The lowest level of charges 3 and 2 in a plane at R = 0.35, by local energies

In atomic units and in the 2D continuum, one electron has h = −∇²/2 − 3/r₁ − 2/r₂, with the two centres fixed 0.35 apart. Bound its lowest energy E.

Final and intermediate bounds are rounded outwards (lower ones down, upper ones up), with their coefficients and those of P rounded in the safe direction. Gaps come from the printed bounds.

1. The united atom. Giving the centres 3/5 and 2/5 of the kinetic energy makes h an average of two atoms of charge 5, whose lowest level here has n = 1/2: E ≥ −5²/(1/2) = −50.

2. Separation. Put ξ = (r₁ + r₂)/0.35, η = (r₂ − r₁)/0.35, x = (1 − η)/2 and ψ = (ξ + c)^σ·e^(βη − pξ)P(x), with σ = 1.75/(2p) − 1/2. Then hψ/ψ + 2p²/0.35² = (GP/P − f)/(2r₁r₂), where y = 1/(ξ + c),
f = σ[2pc + σ − 2(p(c² − 1) + c(σ − 1/2))y + (σ − 1)(c² − 1)y²] and GP = x(1 − x)(4(p² − β²)P + 4βP′ − P″) + (1 − 2x)((β − 0.35)P − (1/2)P′).
By Barta's inequality, P > 0 and GP ≥ P·max f prove that h is at least −2p²/R², with R the distance between the centres. P comes from the power series, and a polynomial is nonnegative on [0, 1] if its coefficients' running sums are.
At p = 1.39, σ = 1.75/2.78 − 1/2 ≈ 0.12950, and c = 1 gives f ≤ 0.377 + 0.096y ≤ 0.425 for 0 < y ≤ 1/2.
With β = 0.5, P = 1 − 0.6x + 1.6x² has GP − 0.425P = 0.025 − 0.0066x + 2.97456x² + 7.92248x³ − 10.76544x⁴, with running sums 0.025, 0.0184, 2.99296, 10.91544, 0.15.
So E ≥ −2·1.39²/0.35² ≥ −31.5445.
At p = 1.27, σ = 1.75/2.54 − 1/2 ≈ 0.18898, and c = 1 gives f ≤ 0.516 + 0.118y ≤ 0.575 for 0 < y ≤ 1/2.
With β = 0.5, P = 1 − 0.85x + 0.98x² − 0.1x³ + 0.31x⁴ has GP − 0.575P = 0.02285x + 0.04304x² − 0.035072x³ + 2.050522x⁴ − 0.337844x⁵ − 1.689996x⁶, with running sums 0, 0.02285, 0.06589, 0.030818, 2.08134, 1.743496, 0.0535.
So E ≥ −2·1.27²/0.35² ≥ −26.3331.
At p = 1.254, σ = 1.75/2.508 − 1/2 ≈ 0.19777, and c = 1.1 gives f ≤ 0.5848 + 0.0274y − 0.0333y² ≤ 0.5905 for 0 < y ≤ 1/2.1.
With β = 0.5, P = 1 − 0.881x + 0.911x² − 0.139x³ + 0.253x⁴ + 0.057x⁵ has GP − 0.5905P = 0.0021445x + 0.004894116x² − 0.003275812x³ − 0.0008137x⁴ + 1.943696588x⁵ − 1.623952544x⁶ − 0.301533648x⁷, with running sums 0, 0.0021445, 0.007038616, 0.003762804, 0.002949104, 1.946645692, 0.322693148, 0.0211595.
So E ≥ −2·1.254²/0.35² ≥ −25.6738.
At p = 1.247, σ = 1.75/2.494 − 1/2 ≈ 0.20168, and c = 1.1 gives f ≤ 0.5940 + 0.0268y − 0.0338y² ≤ 0.5994 for 0 < y ≤ 1/2.1.
With β = 0.5, P = 1 − 0.899x + 0.875x² − 0.165x³ + 0.221x⁴ + 0.036x⁵ + 0.043x⁶ has GP − 0.5994P = 0.0001 + 0.0020466x − 0.000873364x² + 0.002994864x³ + 0.00534516x⁴ + 0.005455496x⁵ + 0.70816914x⁶ − 0.492359748x⁷ − 0.224461548x⁸, with running sums 0.0001, 0.0021466, 0.001273236, 0.0042681, 0.00961326, 0.015068756, 0.723237896, 0.230878148, 0.0064166.
So E ≥ −2·1.247²/0.35² ≥ −25.3880.

3. The reverse inequality. If GP ≤ fP everywhere, ψ is a trial state with energy at most −2p²/0.35². With c = 1.1, p = 1.235 gives f ≥ 0.60997 + 0.02556y − 0.03466y² ≥ 0.6099.
With β = 0.5, P = 1 − 0.9198x + 0.8216x² − 0.1976x³ + 0.1769x⁴ + 0.0094x⁵ + 0.0232x⁶ + 0.0034x⁷ has GP − 0.6099P = −0.00028398x − 0.00022166x² + 0.0001035x³ − 0.00121359x⁴ + 0.00109399x⁵ − 0.00299043x⁶ − 0.00233124x⁷ − 0.14961782x⁸ − 0.01734306x⁹, with running sums 0, −0.00028398, −0.00050564, −0.00040214, −0.00161573, −0.00052174, −0.00351217, −0.00584341, −0.15546123, −0.17280429.
So E ≤ −2·1.235²/0.35² ≤ −24.9016.

Result: −25.3880 ≤ E ≤ −24.9016. Relative to the trial state's total binding, 24.9016, the gaps are 101% (united atom), 26.7% (P of degree 2), 5.7% (P of degree 4), 3.1% (P of degree 5) and 2.0% (P of degree 6). Numerical separation gives −25.2377 (uncertified), 0.1503 above the lower bound and 0.3361 below the upper. At p = 1.247, the best functions of ξ and η would have max f ≈ 0.59913 and min GP/P ≈ 0.60732 (uncertified), where the proof has 0.5994 for both.
With the centres' own energy 6/0.35, the total lies between −8.2452 and −7.7587, at least 9.7548 above the separated limit −18.

Second case. One electron has h = −∇²/2 − 3/r₁ − 2/r₂, with the two centres fixed 0.52 apart.

1. The united atom. As in the last case.

2. Separation. Put ξ = (r₁ + r₂)/0.52, η = (r₂ − r₁)/0.52, x = (1 − η)/2 and ψ = (ξ + c)^σ·e^(βη − pξ)P(x), with σ = 2.6/(2p) − 1/2. Then hψ/ψ + 2p²/0.52² = (GP/P − f)/(2r₁r₂), where y = 1/(ξ + c),
f = σ[2pc + σ − 2(p(c² − 1) + c(σ − 1/2))y + (σ − 1)(c² − 1)y²] and GP = x(1 − x)(4(p² − β²)P + 4βP′ − P″) + (1 − 2x)((β − 0.52)P − (1/2)P′).
At p = 2.1, σ = 2.6/4.2 − 1/2 ≈ 0.11905, and c = 1 gives f ≤ 0.52 + 0.10y ≤ 0.57 for 0 < y ≤ 1/2.
With β = 0.7, P = 1 − 0.8x + 4.2x² has GP − 0.57P = 0.01 − 0.008x + 12.986x² + 53.368x³ − 65.856x⁴, with running sums 0.01, 0.002, 12.988, 66.356, 0.5.
So E ≥ −2·2.1²/0.52² = −11025/338 ≥ −32.619.
At p = 1.84, σ = 2.6/3.68 − 1/2 ≈ 0.20652, and c = 1 gives f ≤ 0.803 + 0.122y ≤ 0.864 for 0 < y ≤ 1/2.
With β = 1, P = 1 − 0.77x + 1.67x² + 0.84x³ + 1.83x⁴ has GP − 0.864P = 0.001 + 0.01808x + 0.027872x² + 0.017696x³ + 39.050688x⁴ − 21.589824x⁵ − 17.462592x⁶, with running sums 0.001, 0.01908, 0.046952, 0.064648, 39.115336, 17.525512, 0.06292.
So E ≥ −2·1.84²/0.52² = −4232/169 ≥ −25.042.
At p = 1.79, σ = 2.6/3.58 − 1/2 ≈ 0.22626, and c = 1 gives f ≤ 0.862 + 0.124y ≤ 0.924 for 0 < y ≤ 1/2.
With β = 1, P = 1 − 0.9x + 1.2x² + 0.2x³ + 0.8x⁴ + 0.6x⁵ has GP − 0.924P = 0.006 + 0.156x + 0.08004x² + 0.67364x³ + 0.3364x⁴ + 18.45544x⁵ − 14.33928x⁶ − 5.28984x⁷, with running sums 0.006, 0.162, 0.24204, 0.91568, 1.25208, 19.70752, 5.36824, 0.0784.
So E ≥ −2·1.79²/0.52² ≥ −23.699.
At p = 1.752, σ = 2.6/3.504 − 1/2 ≈ 0.24201, and c = 1.06 gives f ≤ 0.9575 + 0.0276y − 0.0226y² ≤ 0.9656 for 0 < y ≤ 1/2.06.
With β = 1, P = 1 − 0.972x + 0.976x² − 0.036x³ + 0.474x⁴ + 0.312x⁵ + 0.305x⁶ has GP − 0.9656P = 0.0004 + 0.0020192x + 0.004926848x² + 0.006096768x³ + 0.007033408x⁴ + 0.00624096x⁵ + 10.271333408x⁶ − 7.670746112x⁷ − 2.52479488x⁸, with running sums 0.0004, 0.0024192, 0.007346048, 0.013442816, 0.020476224, 0.026717184, 10.298050592, 2.62730448, 0.1025096.
So E ≥ −2·1.752²/0.52² ≥ −22.704.

3. The reverse inequality. If GP ≤ fP everywhere, ψ is a trial state with energy at most −2p²/0.52². With c = 1.06, p = 1.727 gives f ≥ 0.98926 + 0.02458y − 0.02335y² ≥ 0.9892.
With β = 1.2, P = 1 − 0.618x + 0.473x² + 0.015x³ + 0.135x⁴ + 0.074x⁵ + 0.047x⁶ + 0.018x⁷ has GP − 0.9892P = −0.0002 − 0.0021984x − 0.002319288x² + 0.003878556x³ − 0.017055128x⁴ + 0.01693312x⁵ − 0.040949476x⁶ − 0.102878732x⁷ − 0.808213364x⁸ − 0.111062088x⁹, with running sums −0.0002, −0.0023984, −0.004717688, −0.000839132, −0.01789426, −0.00096114, −0.041910616, −0.144789348, −0.953002712, −1.0640648.
So E ≤ −2·1.727²/0.52² ≤ −22.060.

Result: −22.704 ≤ E ≤ −22.060. Relative to the trial state's total binding, 22.060, the gaps are 127% (united atom), 47.9% (P of degree 2), 13.5% (P of degree 4), 7.4% (P of degree 5) and 2.9% (P of degree 6). Numerical separation gives −22.326 (uncertified). At p = 1.752, the best functions of ξ and η would have max f ≈ 0.96528 and min GP/P ≈ 0.99752 (uncertified), where the proof has 0.9656 for both.
With the centres' own energy 6/0.52, the total lies between −11.166 and −10.521, at least 6.834 above the separated limit −18.